Particular solutions in a convex quadrilateral

The vertices are A(0, 0), B(4, 2), C(7, 5) and D(1, 3), anticlockwise. Enclose the lowest eigenvalues of the continuum −∇² with hard walls.

Bounds are rounded outwards (lower ones down, upper ones up), and the relative error ε is rounded up.

In polar coordinates about a corner, with θ = 0 on the next side and continuous across the polygon, write [ν] = J_ν(1.7r) sin νθ. If ν is a multiple of 180°/angle, this vanishes on both adjacent sides. The sum u of the terms below solves −∇²u = 1.7²u exactly, and is fitted to be small on the walls. Every fit starts from an accurate finite-element estimate of the level.

corner | angle | terms | r, θ at (2.4, 2.4) | value there
A | 45° | 0.09[4] | 3.394, 18.4° | 0.033
B | 161.57° | 0.52[1.114] − 0.29[2.228] + 0.39[3.342] − 0.13[4.456] − 0.29[5.571] + 0.02[6.685] + 0.75[7.799] | 1.649, 121.0° | 0.350
C | 26.57° | −0.05[6.776] | 5.284, 11.0° | −0.015
D | 126.87° | 1.09[1.419] − 0.59[2.838] + 0.62[4.256] + 0.17[7.094] | 1.523, 85.2° | 0.631

side | u at its midpoint, corner by corner | proved bound on its size along the side
AB | 0.0004 − 0.013 ≈ −0.013 | 0.026
BC | 0.0001 − 0.015 ≈ −0.015 | 0.026
CD | −0.0226 + 0.0347 = 0.0121 | 0.020
DA | −0.0201 + 0.0111 = −0.0090 | 0.020

On the disc of radius 1 about (2.4, 2.4), the angular mean of u is 0.999 J₀(1.7r), whose square integrates to 0.999²π×1²(J₀² + J₁²), with J₀ = 0.398 and J₁ = 0.578 at the rim. So ‖u‖ ≥ 1.24. Then ε = (wall maximum)√area/‖u‖ ≤ 0.026√11/1.24 ≤ 0.070, and Moler–Payne puts a level between 1.7²/(1 ± ε), in [2.70, 3.11]. It is λ₁, since finite elements prove λ₂ ≥ 4.44. Longer sums, with the wavenumber refitted, give:

terms | relative error ε | lower | upper | time
16 | 0.054 | 2.73 | 3.06 | 0.1 s
24 | 0.033 | 2.80 | 3.00 | 0.2 s
32 | 0.00023 | 2.8990 | 2.9004 | 0.2 s
40 | 3.8×10⁻⁵ | 2.89961 | 2.89984 | 0.2 s
48 | 1.6×10⁻⁵ | 2.899683 | 2.899777 | 0.3 s

With one corner left out and all 32 terms placed at the others, ε is 0.022 without B (ν = 1.114), 0.018 without A (ν = 4), 0.015 without D (ν = 1.419) and 0.00099 without C (ν = 6.776).

Higher levels are enclosed in the same way, and numbered by finite-element bounds on their neighbours.

level | the one before ≤ | the next ≥ | ε, 48 terms | enclosure
2 | 2.90 | 6.43 | 5.4×10⁻⁵ | 4.48623 to 4.48673
3 | 4.49 | 8.45 | 1.6×10⁻⁵ | 6.52362 to 6.52383
4 | 6.53 | 9.77 | 0.00090 | 8.599 to 8.615